A wire network of seven cells at flux 1/4 per square

· · 1 2 ·
· 3 3 2 4
· 3 3 5 5
6 7 · · ·

Equal digits mark the unit squares of one cell, and thin wires follow the cells' outlines. With f = 1/4 flux quanta per square, bound the lowest eigenvalue λ of (−i d/ds − a)², where a is the vector potential along a wire and junctions are Kirchhoff. In a superconductor, λ sets the Little–Parks shift of Tc.

Bounds are rounded outwards (lower ones down, upper ones up). Percentages come from the printed bounds.

From the picture's lower left corner, the junctions are at A(3, 4), B(2, 3), C(3, 3), D(4, 3), E(3, 2), F(4, 2), G(5, 2), H(1, 1), I(2, 1), J(3, 1), K(1, 0). A ring of length P whose flux is δ from an integer costs at least (2πδ/P)². Share out each wire's kinetic energy among rings:

cells enclosed | wires | P | flux | level | share | share×level ≥
1 | AB AC BC | 4 | 1/4 | π²/64 | 1/4 | 0.0385
2 | AC AD CE DF EF | 6 | 1/2 | π²/36 | 1/4 | 0.0685
4 | DF DG FG | 4 | 1/4 | π²/64 | 1/2 | 0.0771
5 | EF EJ FG GJ | 6 | 1/2 | π²/36 | 1/4 | 0.0685
6 | HK HK′ | 4 | 1/4 | π²/64 | 1/4 | 0.0385
7 | HI HK IK | 4 | 1/4 | π²/64 | 1/4 | 0.0385
3, 5 | BC BH CE EF FG GJ HI IJ | 12 | 3/2 | π²/144 | 1/4 | 0.0171
6, 7 | HI HK′ IK | 6 | 1/2 | π²/36 | 1/4 | 0.0685
1, 3, 7 | AB AC BH CE EJ HK IJ IK | 12 | 3/2 | π²/144 | 1/4 | 0.0171
3, 6, 7 | BC BH CE EJ HK′ IJ IK | 12 | 3/2 | π²/144 | 1/4 | 0.0171
1, 2, 3, 4, 5 | AB AD BH DG GJ HI IJ | 14 | 5/2 | π²/196 | 1/4 | 0.0125

No wire's shares may exceed 1 in all, and each wire collects share×level from every ring through it. The phase θ is for later.

wire | cells beside it | ℓ | θ = 2πf∫x dy | share used | cost per probability
AB | 1 | 2 | −π | 3/4 | 0.0385 + 0.0171 + 0.0125 = 0.0681
AC | 1, 2 | 1 | −3π/2 | 3/4 | 0.0385 + 0.0685 + 0.0171 = 0.1241
AD | 2 | 2 | −2π | 1/2 | 0.0685 + 0.0125 = 0.0810
BC | 1, 3 | 1 | 0 | 3/4 | 0.0385 + 0.0171 + 0.0171 = 0.0727
BH | 3 | 3 | −π | 1 | 0.0171 + 0.0171 + 0.0171 + 0.0125 = 0.0638
CE | 2, 3 | 1 | −3π/2 | 1 | 0.0685 + 0.0171 + 0.0171 + 0.0171 = 0.1198
DF | 2, 4 | 1 | −2π | 3/4 | 0.0685 + 0.0771 = 0.1456
DG | 4 | 2 | −5π/2 | 3/4 | 0.0771 + 0.0125 = 0.0896
EF | 2, 5 | 1 | 0 | 3/4 | 0.0685 + 0.0685 + 0.0171 = 0.1541
EJ | 3, 5 | 1 | −3π/2 | 3/4 | 0.0685 + 0.0171 + 0.0171 = 0.1027
FG | 4, 5 | 1 | 0 | 1 | 0.0771 + 0.0685 + 0.0171 = 0.1627
GJ | 5 | 3 | −5π/2 | 3/4 | 0.0685 + 0.0171 + 0.0125 = 0.0981
HI | 3, 7 | 1 | 0 | 1 | 0.0385 + 0.0171 + 0.0685 + 0.0125 = 0.1366
HK | 6, 7 | 1 | −π/2 | 3/4 | 0.0385 + 0.0385 + 0.0171 = 0.0941
HK′ | 6 | 3 | 0 | 3/4 | 0.0385 + 0.0685 + 0.0171 = 0.1241
IJ | 3 | 1 | 0 | 1 | 0.0171 + 0.0171 + 0.0171 + 0.0125 = 0.0638
IK | 7 | 2 | −π | 1 | 0.0385 + 0.0685 + 0.0171 + 0.0171 = 0.1412

The cheapest wire bounds the whole, so λ ≥ 0.0638, set by BH and IJ. From above, London's trial state has constant modulus. If its phase winds (0, 1, 1, 0, 0, 0, 0) times around the cells, its loop currents 2πj obey Kirchhoff's equations, with lengths as resistances and winding − flux as the source:

4j₁ − j₂ − j₃ = −1/4
−j₁ + 6j₂ − j₃ − j₄ − j₅ = 1 − 1/2
−j₁ − j₂ + 8j₃ − j₅ − j₇ = 1 − 1
−j₂ + 4j₄ − j₅ = −1/4
−j₂ − j₃ − j₄ + 6j₅ = −1/2
4j₆ − j₇ = −1/4
−j₃ − j₆ + 4j₇ = −1/4

Thus j ≈ (−0.0584, 0.0413, −0.0250, −0.0755, −0.0932, −0.0850, −0.0900), and Σj×(right side) ≈ 0.1445. Times 4π², over the total length 27, this gives λ ≤ 0.2113. The windings (0, 1, 1, 0, 1, 0, 0) give the next-lowest value, 0.2180.

Solving on each wire gives an exact count. The levels below k² number Σ⌊kℓ/π⌋ plus the negative pivots of the Hermitian matrix with diagonal Σ cot kℓ and off-diagonals −Σexp(iθ)/sin kℓ.

Here every kℓ is below π, so only the pivots count.

k | pivots, A to K | count
0.4168 | 4.07, 3.05, 3.06, 3.23, 4.58, 4.10, 1.14, 4.20, 3.97, 1.30, 0.0053 | 0
0.4169 | 4.07, 3.05, 3.06, 3.23, 4.57, 4.09, 1.13, 4.20, 3.97, 1.30, −4.5×10⁻⁵ | 1

The count gives 0.173722 ≤ λ ≤ 0.173806. The rings reach 37% of that upper bound, and London's exceeds it by 22%.

The three methods at this and other fields:

flux f | rings' bound, best shares | λ | London's bound | windings
1/20 | 0.0152 | 0.0311 to 0.0312 | 0.0317 | (0, 0, 0, 0, 0, 0, 0)
1/10 | 0.0379 | 0.0804 to 0.0805 | 0.0921 | (0, 0, 1, 0, 0, 0, 0)
1/5 | 0.0382 | 0.130 to 0.131 | 0.168 | (0, 1, 1, 0, 0, 0, 0)
1/4 | 0.0684 | 0.173722 to 0.173806 | 0.212 | (0, 1, 1, 0, 0, 0, 0)
3/10 | 0.0732 | 0.193 to 0.194 | 0.221 | (0, 1, 1, 0, 1, 0, 0)
2/5 | 0.0463 | 0.198 to 0.199 | 0.284 | (0, 1, 2, 0, 1, 0, 0)
1/2 | 0.0798 | 0.206 to 0.207 | 0.334 | (0, 1, 2, 1, 1, 0, 1)